Handy–Bessis bounds for a symmetric top in the potential −8 cos θ − 8 cos⁴θ, with M = 1 and K = −2

A symmetric top, whose axis is at an angle θ to a field, has H = J² + V with V = −8 cos θ − 8 cos⁴θ. Energies are in units of the rotational constant B, and leave out the constant (A − B)K². The angular momentum is M = 1 about the field and K = −2 about the axis, and J is not truncated. Bound the lowest level of this sector, E₀.

Bounds, including derived ones, are rounded outwards (lower ones down, upper ones up). Widths and widening factors come from the printed numbers, and keep two significant digits.

Let z = cos θ, with a prime for d/dz. The lowest state has no node, so μₜ = ∫zᵗ Gψ dz, with G = (1 − z)^(3/2) (1 + z)^(1/2), are the moments of a positive measure. For a test function Gh, (H − E)Gh = GR with
  R = (z² − 1)h″ + (6z + 2)h′ + (−8z⁴ − 8z + 6 − E)h.
At E = E₀, ∫GRψ dz = 0. Taking h = zᵗ gives
  −8μₜ₊₄ − 8μₜ₊₁ + [(t + 2)(t + 3) − E]μₜ + 2tμₜ₋₁ − t(t − 1)μₜ₋₂ = 0
With μ₀ = 1, in terms of E, μ₁, μ₂ and μ₃,
  μ₄ = 0.75 − 0.125E − μ₁
  μ₅ = 0.25 + 1.5μ₁ − 0.125Eμ₁ − μ₂
  μ₆ = −0.25 + 0.5μ₁ + 2.5μ₂ − 0.125Eμ₂ − μ₃
  μ₇ = −0.75 + 0.125E + 0.25μ₁ + 0.75μ₂ + 3.75μ₃ − 0.125Eμ₃

Their Hankel matrix must be positive, also when weighted by 1 − z². For instance,
  μ₂μ₄ − μ₃² = 0.75μ₂ − 0.125Eμ₂ − μ₁μ₂ − μ₃² ≥ 0
  μ₄μ₆ − μ₅² = (−16 + 2E − 8μ₁ + 152μ₂ − 26Eμ₂ + E²μ₂ − 48μ₃ + 8Eμ₃ − 176μ₁² + 24Eμ₁² − E²μ₁² + 32μ₁μ₂ − 8Eμ₁μ₂ + 64μ₁μ₃ − 64μ₂²)/64 ≥ 0
Where that fails, some h has R > 0, which the integral above forbids at E₀. At E = 5.6,
  h = z⁴ + z³ + z² + z + 0.8
  h′ = 4z³ + 3z² + 2z + 1
  h″ = 12z² + 6z + 2
  R = −8z⁸ − 8z⁷ − 8z⁶ − 16z⁵ + 22z⁴ + 24.4z³ + 0.4z² − 2z + 0.32
R is positive for −1 < z < 1, with minimum 0.12 at z ≈ 0.149. As h > 0 too, the local energy E + R/h exceeds E, and E₀ > 5.6 (Barta).
At E = 6.66,
  h = z⁶ + 2z⁵ + 2z⁴ + 2z³ + 4.1z² + 5.51z + 4.174
  h′ = 6z⁵ + 10z⁴ + 8z³ + 6z² + 8.2z + 5.51
  h″ = 30z⁴ + 40z³ + 24z² + 12z + 8.2
  R = −8z¹⁰ − 16z⁹ − 16z⁸ − 24z⁷ + 16.54z⁶ + 50.6z⁵ + 11.288z⁴ − 10.12z³ − 1.386z² + 0.4314z + 0.06516
R is positive for −1 < z < 1, with minimum 0.0042 at z ≈ −0.170. Also h > 0, so E₀ > 6.66.
At E = 7.2,
  h = −z² − 2z − 1.8
  h′ = −2z − 2
  h″ = −2
  R = 8z⁶ + 16z⁵ + 14.4z⁴ + 8z³ + 3.2z² + 0.8z + 0.16
R is positive for −1 < z < 1, with minimum 0.075 at z ≈ −0.320. Here h < 0, so the local energy E + R/h is below E, and E₀ < 7.2.
At E = 6.76,
  h = −z⁶ − 2.6z⁵ − 3.5z⁴ − 3.8z³ − 8.2z² − 11.53z − 8.83
  h′ = −6z⁵ − 13z⁴ − 14z³ − 11.4z² − 16.4z − 11.53
  h″ = −30z⁴ − 52z³ − 42z² − 22.8z − 16.4
  R = 8z¹⁰ + 20.8z⁹ + 28z⁸ + 38.4z⁷ + 21.16z⁶ − 19.784z⁵ − 18.3z⁴ + 1.288z³ + 2.872z² + 0.2228z + 0.0508
R is positive for −1 < z < 1, with minimum 0.046 at z ≈ −0.0407. Here h < 0, so the local energy E + R/h is below E, and E₀ < 6.76.
The table has the best bounds found as more moments are used, each with an exactly checked h. Diagonalization guides the search for E. The interval's width is relative to the first excitation energy in this sector, E₁ − E₀ ≈ 5.09.

moments up to | matrix size | E₀ | width | seconds
z⁴ | 3 | [−10.1, 9.8] | 3.9 | 0.03
z⁶ | 4 | [1.2, 7.10] | 1.2 | 0.03
z⁸ | 5 | [5.9, 6.88] | 0.19 | 0.03
z¹⁰ | 6 | [6.67, 6.751] | 0.016 | 0.04
z¹² | 7 | [6.7293, 6.7356] | 0.0012 | 0.06
z¹⁴ | 8 | [6.73341, 6.73381] | 7.9×10⁻⁵ | 0.05
z¹⁶ | 9 | [6.733656, 6.733681] | 4.9×10⁻⁶ | 0.07
z²⁰ | 11 | [6.73367180, 6.73367187] | 1.4×10⁻⁸ | 0.1

With moments up to z¹⁰: leaving out the matrix weighted by 1 − z² widens the interval to [−184.9, 6.753], by a factor of 2400.

E₀ is concave in the coefficient of z⁴ in V, with slope ⟨z⁴⟩. The same method gives E₀ ≥ 6.6742617 at −9 and E₀ ≥ 6.7907214 at −7. The chords to E₀ ≤ 6.73367187 at −8 put ⟨z⁴⟩ in [0.0570, 0.0595], and diagonalization gives 0.0582.

Perturbation theory about the free top multiplies its lowest state by 1 + h₁ + h₂ + …, with
  h₁ = (30z + 6z² − 2z³ + 6z⁴)/27
  h₂ = (11299380z + 29625780z² + 13031900z³ − 1262940z⁴ + 10628604z⁵ + 2387700z⁶ − 564300z⁷ + 935550z⁸)/54729675
Its partial sums, of the terms as rounded, compare with the best bounds on E₀ as follows.

order | energy term | sum | (sum − nearer bound)/(E₁ − E₀)
0 and 1 | 70/9 ≈ 7.7778 | 7.7778 | 0.21
2 | ≈ −0.6697 | 7.1081 | 0.074
3 | ≈ −0.2939 | 6.8142 | 0.016
4 | ≈ −0.0997 | 6.7145 | −0.0038
5 | ≈ −0.0119 | 6.7026 | −0.0061
6 | ≈ 0.0147 | 6.7173 | −0.0032

Let E* be the lowest level for M = 2. With test functions (1 − z)² h,
  R = (z² − 1)h″ + (6z + 4)h′ + (−8z⁴ − 8z + 6 − E)h
  −8μₜ₊₄ − 8μₜ₊₁ + [(t + 2)(t + 3) − E]μₜ + 4tμₜ₋₁ − t(t − 1)μₜ₋₂ = 0
  μ₄ = 0.75 − 0.125E − μ₁
  μ₅ = 0.5 + 1.5μ₁ − 0.125Eμ₁ − μ₂
  μ₆ = −0.25 + μ₁ + 2.5μ₂ − 0.125Eμ₂ − μ₃
At E = 8,
  h = z⁴ + 2z³ + 2.8z² + 2.4z + 1.76
  h′ = 4z³ + 6z² + 5.6z + 2.4
  h″ = 12z² + 12z + 5.6
  R = −8z⁸ − 16z⁷ − 22.4z⁶ − 27.2z⁵ + 3.92z⁴ + 37.6z³ + 26.4z² + 5.92z + 0.48
R is positive for −1 < z < 1, with minimum 0.045 at z ≈ −0.828. Also h > 0, so E* > 8.
At E = 8.34,
  h = −z⁴ − 0.8z³ − 3z² − 4z − 4.4
  h′ = −4z³ − 2.4z² − 6z − 4
  h″ = −12z² − 4.8z − 6
  R = 8z⁸ + 6.4z⁷ + 24z⁶ + 40z⁵ + 7.94z⁴ − 9.328z³ − 0.58z² + 1.36z + 0.296
R is positive for −1 < z < 1, with minimum 0.023 at z ≈ −0.839. Here h < 0, so the local energy E + R/h is below E, and E* < 8.34.
Moments up to z²⁰ put E* in [8.25923453, 8.25923454], and E* − E₀ in [1.52556266, 1.52556274].